A lower bound from overlapping impurity models for a 10-site piece of the triangular lattice in the attractive Hubbard model

The sites, with one orbital each, lie on a triangular grid:

   1   2   3
 4   5   6   7
   8   9  10

The 19 nearest-neighbour bonds are 1–2–3, 4–5–6–7, 8–9–10, 1–4, 1–5, 2–5, 2–6, 3–6, 3–7, 4–8, 5–8, 5–9, 6–9, 6–10 and 7–10. The Hamiltonian is H = −t Σ hᵢⱼ + Σ εᵢnᵢ + U Σ nᵢ↑nᵢ↓, where hᵢⱼ = Σσ (c†ᵢσ cⱼσ + h.c.) hops along a bond. Here t = 1 and U = −3, so energies are in units of t. The site energy εᵢ is −1 on sites 5 and 6, and 0 elsewhere.

We bound E₀, the lowest energy of this finite lattice model with eight electrons, by writing H as small impurity models plus free electrons.

Bounds are rounded outwards (lower ones down, upper ones up, after a tiny safety margin that can shift even round values). Gaps and their percentages come from the printed numbers.

The one-electron levels are −4.575, −2.562, −1.414, −0.278, 0, 0.746, 1, 1.414, 1.562 and 2.107, so eight free electrons close a shell below a gap of 0.278. The best determinant found gives −22.884 and a Lanczos vector of spin 0 over 44,100 determinants gives E₀ ≤ −23.895. The difference, 1.011, serves as the correlation energy.

Let P be the spin-summed density matrix of free electrons at a temperature τ. For τ = 0.5, the best of seven tried for single sites, the chemical potential is −0.29 and the occupations, each rounded from its full value, are over 1.99, 1.98, 1.81, 0.99, 0.72, 0.23, 0.14, 0.06, 0.05 and 0.02. In P, site i is tied to just one other orbital, its bath fᵢ ∝ Σ Pᵢⱼcⱼ over j ≠ i. Since −3n↑n↓ = −1.5(n − 1)² − 1.5(n − 1), we take from H, for each site, the two-orbital piece −1.5(nᵢ − 1)² − vΣσ(c†ᵢσfᵢσ + h.c.) + a(nᵢ − 1) + b(Σσ f†ᵢσfᵢσ − 1), with fᵢ normalized. What remains has no interaction, and the lowest energies of all the parts add up to a lower bound, although the fᵢ overlap. A piece's lowest energy is taken over all electron numbers. Below, fᵢ is row i of 100P, rounded and without its smallest entries, for the first of the equivalent sites; v, a and b are tuned; and the slack is the piece's mean in the symmetry-averaged trial state less its bound.

sites | fᵢ ∝ | v | a | b | energy ≥ | slack
1, 3, 8, 10 | 42c₂ + 42c₄ + 39c₅ − 19c₉ − 9c₁₀ − 8c₆ − 6c₈ − 5c₇ | 0.51 | 0.1 | 0.02 | −2.0258 | 0.132
2, 9 | 42c₁ + 42c₃ + 34c₅ + 34c₆ − 19c₈ − 19c₁₀ − 16c₉ − 3c₄ − 3c₇ | 0.59 | 0.1 | 0.02 | −2.1557 | 0.113
4, 7 | 42c₁ + 42c₈ + 38c₅ − 18c₆ − 5c₃ + 5c₇ − 5c₁₀ − 3c₂ − 3c₉ | 0.44 | 0.25 | 0.17 | −1.9201 | 0.177
5, 6 | 39c₁ + 39c₈ + 38c₄ + 34c₂ + 34c₉ + 25c₆ − 18c₇ − 8c₃ − 8c₁₀ | 0.91 | −0.3 | −0.35 | −2.7199 | 0.112

The 10 pieces add up to at least −21.6946. H's one-body matrix less theirs has eigenvalues e = −2.4297, −0.8514, −0.1409, −0.1399, −0.1360, −0.1291, −0.0761, 0.3117, 0.4386 and 0.8926, and the remainder is Σ e(n − 1) over those orbitals, plus Σεᵢ + (U/2)(8 − 10) = 1. With 8 electrons Σ e(n − 1) is at least −4.864, so E₀ ≥ 1 − 4.864 − 21.6946 = −25.5586. The 10 pieces' slacks add up to 1.332, which is 80% of the 1.6636 between this and the upper bound. The pieces take so much hopping that the gap at the Fermi level shrinks from 0.278 to almost nothing in the remainder.

With P unrounded, τ sets how far the baths reach. A piece can also be a bond with its baths (orthogonalized to it and each other), any one-body terms and tuned shares of U. Each bound is found and verified in about 0.09 s for sites and 0.6 s for bonds, and gaps are shares of the correlation energy.

τ | neighbours' share of Σ Pᵢⱼ², i ≠ j | E₀ ≥ from 10 sites | gap | E₀ ≥ from 19 bonds | gap
0.1 | 81% | −25.982 | 206% | −24.800 | 90%
0.2 | 85% | −25.659 | 174% | −24.665 | 76%
0.3 | 87% | −25.590 | 168% | −24.684 | 78%
0.5 | 90% | −25.530 | 162% | −24.749 | 84%
0.7 | 94% | −25.554 | 164% | −24.785 | 88%
1 | 97% | −25.650 | 174% | −24.797 | 89%
2 | 99.7% | −25.877 | 196% | −24.850 | 94%

At τ = 0.2, the 40 connected triples with their baths (up to six orbitals, 60 s) give E₀ ≥ −24.320, a gap of 42%. Without baths, the bounds and gaps are −29.658 (570%) for sites, −28.475 (453%) for bonds, −27.007 (308%) for triples and −26.184 (226%) for connected sets of four. At best, −24.320 ≤ E₀ ≤ −23.895. At other U, the best of those temperatures give:

U | best determinant | E₀ ≤ | τ | E₀ ≥ from sites | gap | τ | E₀ ≥ from bonds | gap
−0.5 | −18.4926 | −18.5215 | 0.1 | −18.7005 | 619% | 0.1 | −18.5977 | 264%
−1 | −19.336 | −19.452 | 0.1 | −19.909 | 394% | 0.1 | −19.627 | 151%
−2 | −21.063 | −21.524 | 0.3 | −22.678 | 250% | 0.1 | −22.013 | 106%
−4 | −25.106 | −26.568 | 0.7 | −28.532 | 134% | 0.3 | −27.575 | 69%
−8 | −38.670 | −39.596 | 1 | −41.655 | 222% | 2 | −40.434 | 90%